Temple and Lehmann bounds for a Woods–Saxon well in the p wave

In the continuum in three dimensions, H = −21∇² + V(r), in MeV and fm, with V(r) = −50/(1 + e^((r − 3)/0.5)). Bound the lowest level E with ℓ = 1, using N-term polynomials in r times r² e^(−0.9r) or in r² times r² e^(−0.2r²) as reduced radial functions. Errors are relative to the binding energy.

Bounds are rounded outwards (lower ones down, upper ones up). Errors and the gap come from the printed numbers.

Temple's bound, E ≥ ⟨H⟩ − σ²/(ρ − ⟨H⟩) with σ² = ⟨H²⟩ − ⟨H⟩², follows from (H − E)(H − ρ) ≥ 0. It needs a ρ above ⟨H⟩ and no higher than the rest of this sector's spectrum. Bargmann's limit on the number of levels, ∫ r max(−V, 0) dr/63 ≈ 3.897, doesn't exclude a second one, but a validated node count does, so ρ = 0. For reference, node counting gives −14.693239 < E < −14.693238. The tables give the N-term Ritz upper bound, that state's variance and Temple bound, and Lehmann's lower bound. Brackets give errors from the middle of the node count's interval.

For u = r² e^(−0.9r), Hu/u = 75.6/r − 17.01 − 50/(1 + e^(2r − 6)). ⟨1/r⟩ = 9/20 = 0.45 and ⟨1/(1 + e^(2r − 6))⟩ ≈ 0.590988, so ⟨H⟩ ≈ −12.5394. The square is 5715.36/r² − 2571.912/r + 289.3401 − 7560/(r(1 + e^(2r − 6))) + 1701/(1 + e^(2r − 6)) + 2500/(1 + e^(2r − 6))², so ⟨H²⟩ ≈ 1543.15 − 1157.36 + 289.34 − 2490.82 + 1005.27 + 1159.83 ≈ 349.4 and σ² ≈ 192.2. Temple subtracts 192.2/12.54 ≈ 15.33.
With u normalized and ru added, the matrices of 1, H and H² are S ≈ [[1, 2.77778], [2.77778, 9.25926]], H ≈ [[−12.5394, −33.8358], [−33.8358, −74.244]] and G ≈ [[349.409, 503.562], [503.562, 1606.71]]. From the unrounded entries, Ritz's equation is λ² + 1.53751λ − 138.599 ≈ 0. Lehmann's bound, the best Temple bound in the span, is the root below ρ of det(G − ρH − λ(H − ρS)), here λ² − 56.1592λ − 1439.18 ≈ 0.
N | Ritz | its σ² | its Temple bound | Lehmann
1 | −12.5 (15%) | 192 | −27.9 (90%) | −27.9 (90%)
2 | −12.566 (14%) | 217.8 | −29.9 (103%) | −19.2 (31%)
3 | −13.79 (6.1%) | 55.1 | −17.8 (21%) | −16.7 (14%)
4 | −14.46 (1.6%) | 34.8 | −16.9 (15%) | −16.3 (11%)
6 | −14.54 (1.0%) | 28.5 | −16.6 (13%) | −15.24 (3.7%)
8 | −14.669 (0.16%) | 6.94 | −15.15 (3.1%) | −14.99 (2.0%)
At N = 8 (1.4 s), the Ritz state's innermost 1% of probability carries 60% of σ², and its outermost 1% carries 5%.

For u = r² e^(−0.2r²), Hu/u = 42 − 3.36r² − 50/(1 + e^(2r − 6)). ⟨r²⟩ = 25/4 = 6.25 and ⟨1/(1 + e^(2r − 6))⟩ ≈ 0.71012912, so ⟨H⟩ ≈ −14.506456. The square is 1764 − 282.24r² + 11.2896r⁴ − 4200/(1 + e^(2r − 6)) + 336r²/(1 + e^(2r − 6)) + 2500/(1 + e^(2r − 6))², so ⟨H²⟩ ≈ 1764.0000 − 1764.0000 + 617.4000 − 2982.5423 + 1168.9071 + 1414.0025 ≈ 217.7673 and σ² ≈ 7.3300. Temple subtracts 7.3300/14.506 ≈ 0.5053.
Adding r²u gives S ≈ [[1, 6.25], [6.25, 54.6875]], H ≈ [[−14.5065, −95.1945], [−95.1945, −380.169]] and G ≈ [[217.767, 1425.48], [1425.48, 14686.3]]. From the unrounded entries, Ritz's equation is λ² − 1.05217λ − 227.013 ≈ 0. Lehmann's is λ² − 6.89007λ − 328.781 ≈ 0.
N | Ritz | its σ² | its Temple bound | Lehmann
1 | −14.506 (1.3%) | 7.33 | −15.02 (2.2%) | −15.02 (2.2%)
2 | −14.55 (0.97%) | 7.48 | −15.07 (2.6%) | −15.02 (2.2%)
3 | −14.600 (0.63%) | 6.94 | −15.08 (2.6%) | −15.00 (2.1%)
4 | −14.6867 (0.045%) | 0.561 | −14.725 (0.22%) | −14.725 (0.22%)
6 | −14.6918 (0.0098%) | 0.171 | −14.704 (0.073%) | −14.7011 (0.054%)
8 | −14.69270 (0.0037%) | 0.0913 | −14.6990 (0.039%) | −14.6971 (0.026%)
At N = 8 (2.1 s), the Ritz state's innermost 1% of probability carries 11% of σ², and its outermost 1% carries 23%.

With ρ = 0, the tables give at best −14.6971 ≤ E ≤ −14.69270, a gap of 0.030%.